The Jordan–Wigner solution of a cluster–Ising model on a hexagon

Each site has a spin ½ with Pauli matrices X, Y, Z, and a string is a product of these. Enclose the lowest eigenvalue E₀ of
  (a) H = 2X₁Z₂X₃ + 2X₂Z₃X₄ + 2X₃Z₄X₅ + 2X₄Z₅X₆ + 2X₁X₅Z₆ + 2Z₁X₂X₆ − Y₁Y₂ − Y₂Y₃ − Y₃Y₄ − Y₄Y₅ − Y₅Y₆ − Y₁Y₆
  (b) H = X₁Z₂X₃ + X₂Z₃X₄ + X₃Z₄X₅ + X₄Z₅X₆ + X₁X₅Z₆ + Z₁X₂X₆ − 3Y₁Y₂ − 3Y₂Y₃ − Y₃Y₄ − 3Y₄Y₅ − Y₅Y₆ − 3Y₁Y₆

Bounds, including intermediate ones, are rounded outwards (lower ones down, upper ones up). Percentages come from the rounded numbers as printed.

(a) Let aⱼ = Z₁⋯Zⱼ₋₁Xⱼ and bⱼ = Z₁⋯Zⱼ₋₁Yⱼ, which all anticommute and square to 1. The parity Π = Z₁Z₂Z₃Z₄Z₅Z₆ commutes with H. Then X₁Z₂X₃ = ia₃b₁, X₂Z₃X₄ = ia₄b₂, X₃Z₄X₅ = ia₅b₃, X₄Z₅X₆ = ia₆b₄, X₁X₅Z₆ = −ia₁b₅Π, Z₁X₂X₆ = −ia₂b₆Π, Y₁Y₂ = ia₁b₂, Y₂Y₃ = ia₂b₃, Y₃Y₄ = ia₃b₄, Y₄Y₅ = ia₄b₅, Y₅Y₆ = ia₅b₆, Y₁Y₆ = −ia₆b₁Π. So H = Σ Mⱼₖ iaⱼbₖ in each sector. Rotating the a's and the b's separately makes M diagonal, so the levels are Σ ±ε over its singular values ε. The level −Σε has Π = sign det M, and each change of a sign flips Π.

For Π = 1, M = [[0, −1, 0, 0, −2, 0], [0, 0, −1, 0, 0, −2], [2, 0, 0, −1, 0, 0], [0, 2, 0, 0, −1, 0], [0, 0, 2, 0, 0, −1], [1, 0, 0, 2, 0, 0]] and MMᵀ = [[5, 0, 0, 0, 0, 0], [0, 5, 0, 0, 0, 0], [0, 0, 5, 0, 0, 0], [0, 0, 0, 5, 0, 0], [0, 0, 0, 0, 5, 0], [0, 0, 0, 0, 0, 5]], with characteristic polynomial x⁶ − 30x⁵ + 375x⁴ − 2500x³ + 9375x² − 18750x + 15625 = (x − 5)⁶. Its roots x = ε² give
  ε² = 5, so ε = √5, six times
As det M = 125, no mode need be excited. The lowest level is −√5 − √5 − √5 − √5 − √5 − √5 = −6√5 ≈ −13.4164.

For Π = −1, M = [[0, −1, 0, 0, 2, 0], [0, 0, −1, 0, 0, 2], [2, 0, 0, −1, 0, 0], [0, 2, 0, 0, −1, 0], [0, 0, 2, 0, 0, −1], [−1, 0, 0, 2, 0, 0]] and MMᵀ = [[5, 0, 0, −4, 0, 0], [0, 5, 0, 0, −4, 0], [0, 0, 5, 0, 0, −4], [−4, 0, 0, 5, 0, 0], [0, −4, 0, 0, 5, 0], [0, 0, −4, 0, 0, 5]], with characteristic polynomial x⁶ − 30x⁵ + 327x⁴ − 1540x³ + 2943x² − 2430x + 729 = (x − 9)³(x − 1)³. Its roots x = ε² give
  ε² = 9, so ε = 3, three times
  ε² = 1, so ε = 1, three times
As det M = 27, the lowest mode must be excited. The lowest level is −1 − 1 − 3 − 3 − 3 + 1 = −10.

So E₀ = −6√5 ≈ −13.4164, and the ground state has Π = 1. The term-by-term bound, −18, is 34% too low.

(b) For Π = 1, M = [[0, −3, 0, 0, −1, 0], [0, 0, −3, 0, 0, −1], [1, 0, 0, −1, 0, 0], [0, 1, 0, 0, −3, 0], [0, 0, 1, 0, 0, −1], [3, 0, 0, 1, 0, 0]] and MMᵀ = [[10, 0, 0, 0, 0, 0], [0, 10, 0, 0, −2, 0], [0, 0, 2, 0, 0, 2], [0, 0, 0, 10, 0, 0], [0, −2, 0, 0, 2, 0], [0, 0, 2, 0, 0, 10]], with characteristic polynomial x⁶ − 44x⁵ + 756x⁴ − 6304x³ + 25536x² − 43520x + 25600 = (x − 10)²(x² − 12x + 16)². Its roots x = ε² give
  ε² = 10, so ε = √10, twice
  ε² = 6 − 2√5, so 1.236 < ε < 1.237, twice
  ε² = 6 + 2√5, so 3.236 < ε < 3.237, twice
As det M = 160, no mode need be excited. The lowest level is at least −1.237 − 1.237 − √10 − √10 − 3.237 − 3.237 = −2237/250 − 2√10 ≥ −15.273 and at most −15.268.

For Π = −1, M = [[0, −3, 0, 0, 1, 0], [0, 0, −3, 0, 0, 1], [1, 0, 0, −1, 0, 0], [0, 1, 0, 0, −3, 0], [0, 0, 1, 0, 0, −1], [−3, 0, 0, 1, 0, 0]] and MMᵀ = [[10, 0, 0, −6, 0, 0], [0, 10, 0, 0, −4, 0], [0, 0, 2, 0, 0, −4], [−6, 0, 0, 10, 0, 0], [0, −4, 0, 0, 2, 0], [0, 0, −4, 0, 0, 10]], with characteristic polynomial x⁶ − 44x⁵ + 696x⁴ − 4672x³ + 11664x² − 6464x + 1024 = (x − 16)(x − 4)(x² − 12x + 4)². Its roots x = ε² give
  ε² = 16, so ε = 4
  ε² = 4, so ε = 2
  ε² = 6 − 4√2, so 0.585 < ε < 0.586, twice
  ε² = 6 + 4√2, so 3.414 < ε < 3.415, twice
As det M = −32, no mode need be excited. The lowest level is at least −0.586 − 0.586 − 2 − 3.415 − 3.415 − 4 = −14.002 and at most −13.998.

So −15.273 ≤ E₀ ≤ −15.268, and the ground state has Π = 1. The term-by-term bound, −20, is 31% deeper than this lower bound.